Enclosing the natural occupation numbers of 3-borylthiophene

3-Borylthiophene, C₄H₅BS, is the planar ring S–CH–C(BH₂)–CH–CH, numbered 1 to 5 in that order, with B6 on C3. The ring atoms lie on a circle in the yz plane, with z pointing from its centre to S1 and numbers increasing from +z towards +y, and outside bonds are radial (120° angles within substituents). It has S1–C2 = 1.70, C2–C3 = 1.40, C3–C4 = 1.44, C4–C5 = 1.38, C5–S1 = 1.72, C3–B6 = 1.54, C–H = 1.09 and B–H = 1.19 Å. Ĥ is the Coulomb Hamiltonian of 6 π electrons (44 more are frozen) in 6 orbitals: π₁² π₂² π₃² of Hartree–Fock (RHF) in cc-pVDZ, and the 3 virtual π combinations closest to the STO-3G space. Its rounded integrals define a finite-basis problem, not the continuum one. Energies are in mEh, with totals counted from E(RHF) = −576.570 Eh. The Fock levels are π₁ −527 (33% on S1), π₂ −349 (50% on S1), π₃ −336 (38% on C5), π₄ 162 (48% on B6), π₅ 245 (35% on C5) and π₆ 402 (41% on C3). Percentages are uncertified weights of orbitals on atoms and, below, of vectors in excitations i → a of the RHF determinant (only the largest are listed).

ψ is the lowest of 175 ¹A′ states (in Cs), and n₁ ≥ … ≥ n₆ are the eigenvalues of its spin-summed one-electron density matrix. Given sharp floors L under its energy and β under the next level, bound them from the energies E and occupations of trial states φ: the normalized Møller–Plesset wavefunctions through a given order. Bounds are rounded outwards. Widths are taken from the printed bounds; other table entries, intermediate steps and diagnostics use unrounded values.

As an exception, sums of occupations come from their rounded bounds. The margin (±) from Weyl's inequality is rounded up.

The second ¹A′ level (44% π₂ → π₄), rounded down, is β = 226. A verified Cholesky factorization of Ĥ − β plus a rank-one term proves that only ψ lies below it (this step needs the whole matrix, and is not timed below). A converged Temple bound gives L ≈ −45.160. By Eckart, the angle between φ and ψ has sin²θ ≤ (E − L)/(β − L). Half of any orbital's occupation is a probability, sin²α, and no measurement separates two states by more than their angle, so α moves by at most θ. By min–max this holds for each n_k.

Order 2 lies 1.8946 above L, so θ ≤ arcsin √(1.8946/271.160) ≈ 0.08369. Its n₄ = 0.0463 has α = 0.1528, so ψ's lies between 2 sin²(0.1528 − θ) and 2 sin²(0.1528 + θ), in [0.009, 0.110]. Its n₃ = 1.9538 has α = 1.4182, so ψ's lies between 2 sin²(1.4182 − θ) and 2 sin²(1.4182 + θ), in [1.890, 1.991]. Weyl's inequality with the trace distance gives only n₄ = 0.0463 ± 0.168, which does not even prove it positive. The last column divides by the uncertified true n₄ = 0.0708.
φ | dimension | ms to find φ | E − L | θ ≤ | true θ (uncertified) | n₃ of φ | of ψ | n₄ of φ | of ψ | width/n₄
RHF | 1 | <0.1 | 45.2 | 0.421 | 0.25 | 2 | [1.666, 2] | 0 | [0, 0.334] | 4.7
order 1 | 55 | 0.3 | 8.34 | 0.177 | 0.11 | 1.9765 | [1.842, 2] | 0.0242 | [0, 0.160] | 2.3
order 2 | 165 | 0.4 | 1.89 | 0.0837 | 0.055 | 1.9538 | [1.890, 1.991] | 0.0463 | [0.009, 0.110] | 1.4
order 3 | 175 | 0.5 | 0.462 | 0.0413 | 0.028 | 1.9409 | [1.909, 1.966] | 0.0588 | [0.034, 0.090] | 0.79
order 4 | 175 | 0.6 | 0.117 | 0.0208 | 0.014 | 1.9344 | [1.918, 1.949] | 0.0650 | [0.051, 0.081] | 0.42
order 6 | 175 | 0.8 | 0.00785 | 0.00539 | 0.0039 | 1.9299 | [1.9258, 1.9338] | 0.0695 | [0.0656, 0.0736] | 0.11
order 8 | 175 | 1 | 0.000509 | 0.00138 | 0.0010 | 1.9289 | [1.9278, 1.9300] | 0.0705 | [0.0694, 0.0716] | 0.031

With order 8's θ ≤ 0.00138:
occupation | φ's natural orbital | in φ | α | in ψ
n₁ | 53% π₁ | 1.9925 | 1.5097 | [1.99221, 1.99288]
n₂ | 52% π₂ | 1.9583 | 1.4259 | [1.9575, 1.9592]
n₃ | 100% π₃ | 1.9289 | 1.3811 | [1.9278, 1.9300]
n₄ | 59% π₅ | 0.0705 | 0.1889 | [0.0694, 0.0716]
n₅ | 56% π₆ | 0.0477 | 0.1551 | [0.0469, 0.0486]
n₆ | 44% π₆ | 0.0020 | 0.0315 | [0.00181, 0.00216]

The weak occupations, from n₄ on, add up to [0.1181, 0.1224], while 6 less the others gives [0.1179, 0.1225]. Between 0.02 and 1.98, a common rule for choosing active orbitals, lie n₂ to n₅, and provably no others. Lowering L by 0.1 would widen n₄ to [0.056, 0.086], by 1 to [0.032, 0.122] and by 10 to [0, 0.274].